Casimir bounds for Fe₉ as a polyhedron of 6 triangles and 4 quadrilaterals

All 9 sites are Fe³⁺ (s = 5/2). H = Σ J Sᵢ·Sⱼ over 17 bonds (model values, cm⁻¹):
J = 40 on 1–2, 1–5, 1–8, 2–3, 2–7, 3–4, 3–5, 4–5, 7–8, 7–9, 8–9
J = 10 on 3–6, 4–6, 5–6, 6–7, 6–8, 6–9
Bound E₀, the lowest of its 1.0×10⁷ energies, by splitting H into solvable pieces.

Bounds are rounded outwards (lower ones down, upper ones up). Gaps, the slack and its shares come from the printed numbers.

If H is a sum of pieces, E₀ is at least the sum of their lowest eigenvalues. S(A) sums the spins on the sites A, so S(A)² = Σ s(s+1) + 2Σ Sᵢ·Sⱼ. Two such spins of sizes a and b, coupled to c (written a ⊗ b → c), have S(A)·S(B) = [c(c+1) − a(a+1) − b(b+1)]/2. Images are under the 4 symmetries generated by (1 2)(3 5)(7 8) and (3 7)(4 9)(5 8).

Minimizing each bond, E₀ ≥ −11×40×(5/2)×(5/2 + 1) − 6×10×(5/2)×(5/2 + 1) = −4375. That would need S₆·S(3,4,5,7,8,9) = −6×8.75 = −52.5, below its minimum −40.

A star is a site with some of its neighbours. A linear program shares the couplings among stars:
  10 S₃·S(2,4,5,6) ≥ −10×(5/2)×(10 + 1) = −275; likewise S₅·S(1,3,4,6), S₇·S(2,6,8,9) and S₈·S(1,6,7,9)
  20 S₁·S(2,5,8) ≥ −20×(5/2)×(15/2 + 1) = −425; likewise S₂·S(1,3,7)
  10 S₃·S(2,4,5) ≥ −10×(5/2)×(15/2 + 1) = −212.5; likewise S₅·S(1,3,4), S₇·S(2,8,9) and S₈·S(1,7,9)
  10 S₄·S(3,5,6) ≥ −10×(5/2)×(15/2 + 1) = −212.5; likewise S₉·S(6,7,8)
  10 S₄·S(3,5) ≥ −10×(5/2)×(5 + 1) = −150; likewise S₉·S(7,8)
Pairs in several pieces get their full J: 2×20 = 40 on 1–2; 20 + 2×10 = 40 on 1–5; 4×10 = 40 on 3–4, 3–5 (and pairs equivalent by symmetry). So E₀ ≥ −4×275 − 2×425 − 4×212.5 − 2×212.5 − 2×150 = −3525. No weights do better: ⟨Sᵢ·Sⱼ⟩ = −8.75 on 1–2; −6.25 on 1–5, 1–8, 2–3, 2–7, 3–6, 4–6, 5–6, 6–7, 6–8, 6–9; −7.5 on 3–4, 3–5, 4–5, 7–8, 7–9, 8–9 obeys all such inequalities at this energy. But it makes S(3,4,5,6)² = 35 + 2×(−3×7.5 − 3×6.25) = −47.5, below its minimum 0.

Adding triangles and tetrahedra:
  20 S₁·S(2,5,8) ≥ −20×(5/2)×(15/2 + 1) = −425; likewise S₂·S(1,3,7)
  5 S(3,4,5,6)² ≥ 0; likewise S(6,7,8,9)²
  20 S₁·S(5,8) ≥ −20×(5/2)×(5 + 1) = −300; likewise S₂·S(3,7)
  15 S(3,4,5)² ≥ 15×(1/2)×(3/2) = 11.25; likewise S(7,8,9)²
Pairs in several pieces get their full J: 2×20 = 40 on 1–2, 1–5; 30 + 10 = 40 on 3–4, 3–5 (and pairs equivalent by symmetry). Subtract the squares' s(s+1) terms, 130×8.75 = 1137.5. So E₀ ≥ −2×425 − 2×300 + 2×11.25 − 1137.5 = −2565. Bicliques such as S(1,3)·S(2,5) gain nothing.

S(A)², S(B)² and S(A)·S(B) commute, so mixed pieces are solvable too, bonded or not:
  21.6 S₁·S(2,5,8) + 0.8 S(2,5,8)² is least at 5/2 ⊗ 15/2 → 5: 21.6×(−21.25) + 0.8×63.75 = −408 [2 images]
  −1.6 S(1,5)·S(2,3) + 0.7 S(1,5)² + 0.7 S(2,3)² is least at 0 ⊗ 0 → 0: −1.6×0 + 0.7×0 + 0.7×0 = 0 [2 images]
  9.1 S₃·S(2,4,5) + 2.05 S(2,4,5)² is least at 5/2 ⊗ 11/2 → 3: 9.1×(−16.25) + 2.05×35.75 = −74.5875 [4 images]
  10 S₆·S(3,4,5) + 11.7 S(3,4,5)² is least at 5/2 ⊗ 1/2 → 2: 10×(−1.75) + 11.7×0.75 = −8.725 [2 images]
  −4.1 S₁·S(3,4) + 1.7 S(3,4)² is least at 5/2 ⊗ 3 → 11/2: −4.1×7.5 + 1.7×12 = −10.35 [4 images]
  7.9 S₁·S(5,8) − 0.8 S(5,8)² is least at 5/2 ⊗ 5 → 5/2: 7.9×(−15) − 0.8×30 = −142.5 [2 images]
Pairs in several pieces get their full J: 2×21.6 − 2×1.6 = 40 on 1–2; 4.1 + 1.6 − 1.6 − 4.1 = 0 on 1–3; 4.1 − 4.1 = 0 on 1–4; 21.6 + 9.1 + 7.9 + 1.4 = 40 on 1–5; 23.4 + 9.1 + 4.1 + 3.4 = 40 on 3–4; 23.4 + 2×9.1 − 1.6 = 40 on 3–5; 1.6 − 1.6 = 0 on 3–7 (and pairs equivalent by symmetry). Subtract the squares' s(s+1) terms, 115.6×8.75 = 1011.5. So E₀ ≥ −2×408 − 4×74.5875 − 2×8.725 − 4×10.35 − 2×142.5 − 1011.5 = −2469.7.

Any state's mean energy bounds E₀ from above. A collinear state with 2, 5, 6, 8 down frustrates 3–4, 5–6, 6–8, 7–9 and gives −9×250 − 4×62.5 + 2×62.5 + 2×250 = −1875. In a coupled state Sᵢ acts as gᵢS(A) (projection theorem), with g = 1 at first. Joining A to B adds the energy K times the product S(A)·S(B), where K = Σ J gᵢgⱼ over the bonds between them:
  Align S(1,3,7) to 15/2: g = 1/3.
  Align S(4,9) to 5: g = 1/2.
  Align S(5,8) to 5: g = 1/2.
  S(4,9) with S₆, 5 ⊗ 5/2 → 5/2: product (8.75 − 30 − 8.75)/2 = −15, K = 2×10×(1/2) = 10, energy −150; g scales by (30 − 15)/8.75 = 12/7 and −5/7.
  S(1,3,7) with S₂, 15/2 ⊗ 5/2 → 5: product (30 − 63.75 − 8.75)/2 = −21.25, K = 3×40×(1/3) = 40, energy −850; g scales by (63.75 − 21.25)/30 = 17/12 and −5/12.
  S(1,2,3,7) with S(5,8), 5 ⊗ 5 → 2: product (6 − 30 − 30)/2 = −27, K = 4×40×(17/36)×(1/2) = 340/9, energy −1020; g scales by 1/2 and 1/2.
  S(1,2,3,5,7,8) with S(4,6,9), 2 ⊗ 5/2 → 1/2: product (0.75 − 6 − 8.75)/2 = −7, K = 2×40×(17/72)×(6/7) + 2×10×(−5/7)×(17/72) + 2×40×(1/4)×(6/7) + 2×10×(−5/7)×(1/4) = 475/18, energy −3325/18.
So E₀ ≤ −150 − 850 − 1020 − 3325/18 = −39685/18, with S = 1/2.

method | certified E₀ | relative gap to −2314.8
17 bonds | ≥ −4375.0 | 89%
+ 117 stars | ≥ −3525.0 | 52%
+ 10 triangles and tetrahedra | ≥ −2565.0 | 11%
+ 10 bicliques | ≥ −2565.0 | 11%
16 pieces as above | ≥ −2469.7 | 6.7%
best mixed pieces found (0.1 s) | ≥ −2441.0 | 5.5%
SDP, ⟨O†O⟩ ≥ 0 for O linear in the spins (13 moments, <0.1 s) | ≥ −2781.7 | 20%
SDP, O quadratic (204 moments, 0.2 s) | ≥ −2339.9 | 1.1%
collinear | ≤ −1875.0 | 19%
coupled | ≤ −2204.7 | 4.8%
matrix-product state (80 multiplets kept, S = 1/2, 2 s) | ≤ −2314.8 | 0

Uncertified ⟨Sᵢ·Sⱼ⟩, averaged over images, in the matrix-product state (coupled state in brackets): −6.62 (−7.08) on 1–2, −6.81 (−6.73) on 1–5, −3.06 (−1.46) on 3–4, −5.21 (−6.38) on 3–5, 1.82 (1.22) on 3–6, −6.41 (−7.50) on 4–6. The last split's slack, −2314.8 + 2469.7 = 154.9, divides among its pieces by how far their means in that state (from unrounded correlations) exceed their minima:
piece | mean | minimum | share with images
10 S₆·S(3,4,5) + 11.7 S(3,4,5)² | 14.7 | −8.725 | 30%
21.6 S₁·S(2,5,8) + 0.8 S(2,5,8)² | −390.4 | −408 | 23%
7.9 S₁·S(5,8) − 0.8 S(5,8)² | −130.5 | −142.5 | 15%
−4.1 S₁·S(3,4) + 1.7 S(3,4)² | −5.6 | −10.35 | 12%
−1.6 S(1,5)·S(2,3) + 0.7 S(1,5)² + 0.7 S(2,3)² | 7.6 | 0 | 10%
9.1 S₃·S(2,4,5) + 2.05 S(2,4,5)² | −70.9 | −74.5875 | 10%